Casimir bounds for Mn₉Ni₄ as a 13-site fragment of the kagome lattice

Sites 1, 2, 3, 4, 7, 10, 11, 12, 13 are Mn²⁺ (s = 5/2); sites 5, 6, 8, 9 are Ni²⁺ (s = 1). H = Σ J Sᵢ·Sⱼ over 16 bonds (model values, cm⁻¹):
J = 12 on 3–5, 4–6, 5–7, 6–7, 7–8, 7–9, 8–10, 9–11
J = 6 on 1–2, 12–13
J = −4 on 5–6, 8–9
J = 3 on 1–3, 2–4, 10–12, 11–13
Bound E₀, the lowest of its 8.2×10⁸ energies, by splitting H into solvable pieces.

Bounds, including those in the coupled state's steps, are rounded outwards (lower ones down, upper ones up). Gaps, the slack and its shares come from the printed numbers.

If H is a sum of pieces, E₀ is at least the sum of their lowest eigenvalues. S(A) sums the spins on the sites A, so S(A)² = Σ s(s+1) + 2Σ Sᵢ·Sⱼ. Two such spins of sizes a and b, coupled to c (written a ⊗ b → c), have S(A)·S(B) = [c(c+1) − a(a+1) − b(b+1)]/2. Images are under the 8 symmetries generated by (8 9)(10 11)(12 13), (1 2)(3 4)(5 6) and (1 12)(2 13)(3 10)(4 11)(5 8)(6 9).

Minimizing each bond, E₀ ≥ −2×6×(5/2)×(5/2 + 1) − 4×3×(5/2)×(5/2 + 1) − 8×12×1×(5/2 + 1) − 2×4×1×1 = −554. That would need S₁·S(2,3) = −2×8.75 = −17.5, below its minimum −15.

A star is a site with some of its neighbours. A linear program shares the couplings among stars:
  3 S₁·S(2,3) ≥ −3×(5/2)×(5 + 1) = −45; likewise S₂·S(1,4), S₁₂·S(10,13) and S₁₃·S(11,12)
  12 S₅·S(3,7) ≥ −12×1×(5 + 1) = −72; likewise S₆·S(4,7), S₈·S(7,10) and S₉·S(7,11)
  −4 S₅·S₆ ≥ −4×1×1 = −4; likewise S₈·S₉
Pairs in several pieces get their full J: 2×3 = 6 on 1–2 (and pairs equivalent by symmetry). So E₀ ≥ −4×45 − 4×72 − 2×4 = −476. Triangles such as S(5,6,7)² gain nothing.

S(A)², S(B)² and S(A)·S(B) commute, so mixed pieces are solvable too, bonded or not:
  −(2/5) S(1,2,7)·S(3,4,5) + (11/40) S(1,2,7)² + (1/10) S(3,4,5)² is least at 7/2 ⊗ 6 → 19/2: −(2/5)×21 + (11/40)×(63/4) + (1/10)×42 = 21/160 [4 images]
  −(1/10) S₃·S(2,4,5,6,7) + (1/20) S(2,4,5,6,7)² is least at 5/2 ⊗ 5/2 → 5: −(1/10)×(25/4) + (1/20)×(35/4) = −3/16 [4 images]
  −(3/10) S(3,5)·S(2,4,6) + (1/10) S(3,5)² + (3/20) S(2,4,6)² is least at 7/2 ⊗ 3 → 13/2: −(3/10)×(21/2) + (1/10)×(63/4) + (3/20)×12 = 9/40 [4 images]
  −(3/10) S₇·S(3,4,5,6) + (1/5) S(3,4,5,6)² is least at 5/2 ⊗ 1 → 7/2: −(3/10)×(5/2) + (1/5)×2 = −7/20 [2 images]
  (6/5) S₁·S(2,3,5) + (3/10) S(2,3,5)² is least at 5/2 ⊗ 5 → 5/2: (6/5)×(−15) + (3/10)×30 = −9 [4 images]
  −(6/5) S(1,3)·S(5,7) + (1/2) S(1,3)² + (1/2) S(5,7)² is least at 4 ⊗ 7/2 → 15/2: −(6/5)×14 + (1/2)×20 + (1/2)×(63/4) = 43/40 [4 images]
  (6/5) S₁·S(2,3) + (3/10) S(2,3)² is least at 5/2 ⊗ 5 → 5/2: (6/5)×(−15) + (3/10)×30 = −9 [4 images]
  (23/2) S₅·S(3,7) + (23/20) S(3,7)² is least at 1 ⊗ 5 → 4: (23/2)×(−6) + (23/20)×30 = −69/2 [4 images]
  (1/10) S₁·S₂ ≥ −(1/10)×(5/2)×(5/2 + 1) = −7/8; likewise S₁₂·S₁₃
  −4 S₅·S₆ ≥ −4×1×1 = −4; likewise S₈·S₉
Pairs in several pieces get their full J: 4×6/5 + 2×11/20 + 1/10 = 6 on 1–2; 2×6/5 + 1 + 3/10 + 1/10 − 2×2/5 = 3 on 1–3; 2×3/5 − 1/10 − 3/10 − 2×2/5 = 0 on 1–4; 6/5 + 3/10 + 1/10 − 2/5 − 6/5 = 0 on 1–5; 3/5 + 1/10 − 3/10 − 2/5 = 0 on 1–6; 2×11/20 + 1/10 − 6/5 = 0 on 1–7; 2/5 + 2×1/5 − 2×1/10 − 2×3/10 = 0 on 3–4; 23/2 + 3/5 + 2/5 + 3/10 + 2×1/5 + 1/10 − 1/10 − 6/5 = 12 on 3–5; 2/5 + 1/5 + 1/10 − 1/10 − 2×3/10 = 0 on 3–6; 23/10 + 1/10 − 1/10 − 3/10 − 2×2/5 − 6/5 = 0 on 3–7; 2/5 + 2×1/10 − 2×3/10 − 4 = −4 on 5–6; 23/2 + 1 + 2×1/10 − 3/10 − 2/5 = 12 on 5–7 (and pairs equivalent by symmetry). Subtract the squares' s(s+1) terms, (271/10)×(35/4) + (29/5)×2 = 9949/40. So E₀ ≥ 4×21/160 − 4×3/16 + 4×9/40 − 2×7/20 − 4×9 + 4×43/40 − 4×9 − 4×69/2 − 2×7/8 − 2×4 − 9949/40 = −2321/5.

Any state's mean energy bounds E₀ from above. A collinear state with 2, 5, 6, 8, 9, 12 down frustrates 1–3, 11–13 and gives −2×37.5 − 8×30 − 2×18.75 − 2×4 + 2×18.75 = −323. In a coupled state Sᵢ acts as gᵢS(A) (projection theorem), with g = 1 at first. Joining A to B adds the energy K times the product S(A)·S(B), where K = Σ J gᵢgⱼ over the bonds between them:
  Align S(7,10) to 5: g = 1/2.
  S(7,10) with S₈, 5 ⊗ 1 → 4: product (20 − 30 − 2)/2 = −6, K = 2×12×(1/2) = 12, energy −72; g scales by (30 − 6)/20 = 6/5 and −1/5.
  S(7,8,10) with S₁₁, 4 ⊗ 5/2 → 13/2: product (48.75 − 20 − 8.75)/2 = 10, K = 0, energy 0; g scales by (20 + 10)/48.75 = 8/13 and 5/13.
  S₁₂ with S₁₃, 5/2 ⊗ 5/2 → 1: product (2 − 8.75 − 8.75)/2 = −7.75, K = 6, energy −46.5; g scales by 1/2 and 1/2.
  S(7,8,10,11) with S₉, 13/2 ⊗ 1 → 11/2: product (35.75 − 48.75 − 2)/2 = −7.5, K = 12×(24/65) − 4×(−8/65) + 12×(5/13) = 124/13, energy −930/13; g scales by (48.75 − 7.5)/35.75 = 15/13 and −2/13.
  S₄ with S(7…11), 5/2 ⊗ 11/2 → 8: product (72 − 8.75 − 35.75)/2 = 13.75, K = 0, energy 0; g scales by (8.75 + 13.75)/72 = 5/16 and 11/16.
  S(4,7…11) with S₆, 8 ⊗ 1 → 7: product (56 − 72 − 2)/2 = −9, K = 12×(5/16) + 12×(99/338) = 4911/676, energy < −65.383; g scales by (72 − 9)/56 = 9/8 and −1/8.
  S(4,6…11) with S(12,13), 7 ⊗ 1 → 6: product (42 − 56 − 2)/2 = −8, K = 3×(891/2704)×(1/2) + 3×(7425/21632)×(1/2) > 1.0091, energy < −8.072; g scales by (56 − 8)/42 = 8/7 and −1/7.
  S₁ with S₂, 5/2 ⊗ 5/2 → 1: product (2 − 8.75 − 8.75)/2 = −7.75, K = 6, energy −46.5; g scales by 1/2 and 1/2.
  S₃ with S(4,6…13), 5/2 ⊗ 6 → 17/2: product (80.75 − 8.75 − 42)/2 = 15, K = 0, energy 0; g scales by (8.75 + 15)/80.75 = 5/17 and 12/17.
  S(1,2) with S₅, 1 ⊗ 1 → 2: product (6 − 2 − 2)/2 = 1, K = 0, energy 0; g scales by 1/2 and 1/2.
  S(1,2,5) with S(3,4,6…13), 2 ⊗ 17/2 → 13/2: product (48.75 − 6 − 80.75)/2 = −19, K = 3×(1/4)×(5/17) + 3×(1/4)×(135/476) + 12×(5/17)×(1/2) − 4×(−12/119)×(1/2) + 12×(5346/20111)×(1/2) > 3.99463, energy < −75.897.
So E₀ ≤ −72 − 2×46.5 − 930/13 − 65.383 − 8.072 − 75.897 < −385.89, with S = 13/2.

method | certified E₀ | relative gap to −427.39
16 bonds | ≥ −554.00 | 30%
+ 35 stars | ≥ −476.00 | 11%
+ 2 triangles | ≥ −476.00 | 11%
34 pieces as above | ≥ −464.20 | 8.6%
best mixed pieces found on pairs, ≤ 6 connected sites, stars or bicliques (0.2 s) | ≥ −463.59 | 8.5%
SDP, ⟨O†O⟩ ≥ 0 for O linear in the spins (18 moments, <0.1 s) | ≥ −569.52 | 33%
SDP, O quadratic (507 moments, 0.8 s) | ≥ −433.53 | 1.4%
collinear | ≤ −323.00 | 24%
coupled | ≤ −385.89 | 9.7%
matrix-product state (80 multiplets kept, S = 7/2, 5 s) | ≤ −427.39 | 0

Uncertified ⟨Sᵢ·Sⱼ⟩, averaged over images, in the matrix-product state (coupled state in brackets): −7.21 (−7.75) on 1–2, −6.28 (−1.36) on 1–3, −2.76 (−2.87) on 3–5, 0.65 (0.94) on 5–6, −2.66 (−2.73) on 5–7. The last split's slack, −427.39 + 464.2 = 36.81, divides among its pieces by how far their means in that state (from unrounded correlations) exceed their minima:
piece | mean | minimum | share with images
−0.4 S(1,2,7)·S(3,4,5) + 0.275 S(1,2,7)² + 0.1 S(3,4,5)² | 2.82 | 21/160 | 29%
−1.2 S(1,3)·S(5,7) + 0.5 S(1,3)² + 0.5 S(5,7)² | 3.73 | 1.075 | 29%
11.5 S₅·S(3,7) + 1.15 S(3,7)² | −33.51 | −34.5 | 11%
−4 S₅·S₆ | −2.6 | −4 | 8%
1.2 S₁·S(2,3,5) + 0.3 S(2,3,5)² | −8.47 | −9 | 6%
−0.3 S₇·S(3,4,5,6) + 0.2 S(3,4,5,6)² | 0.7 | −0.35 | 6%
−0.3 S(3,5)·S(2,4,6) + 0.1 S(3,5)² + 0.15 S(2,4,6)² | 0.67 | 0.225 | 5%
−0.1 S₃·S(2,4,5,6,7) + 0.05 S(2,4,5,6,7)² | 0.12 | −0.1875 | 3%
1.2 S₁·S(2,3) + 0.3 S(2,3)² | −8.70 | −9 | 3%
0.1 S₁·S₂ | −0.72 | −0.875 | 1%
Rounding makes the shares total 101%.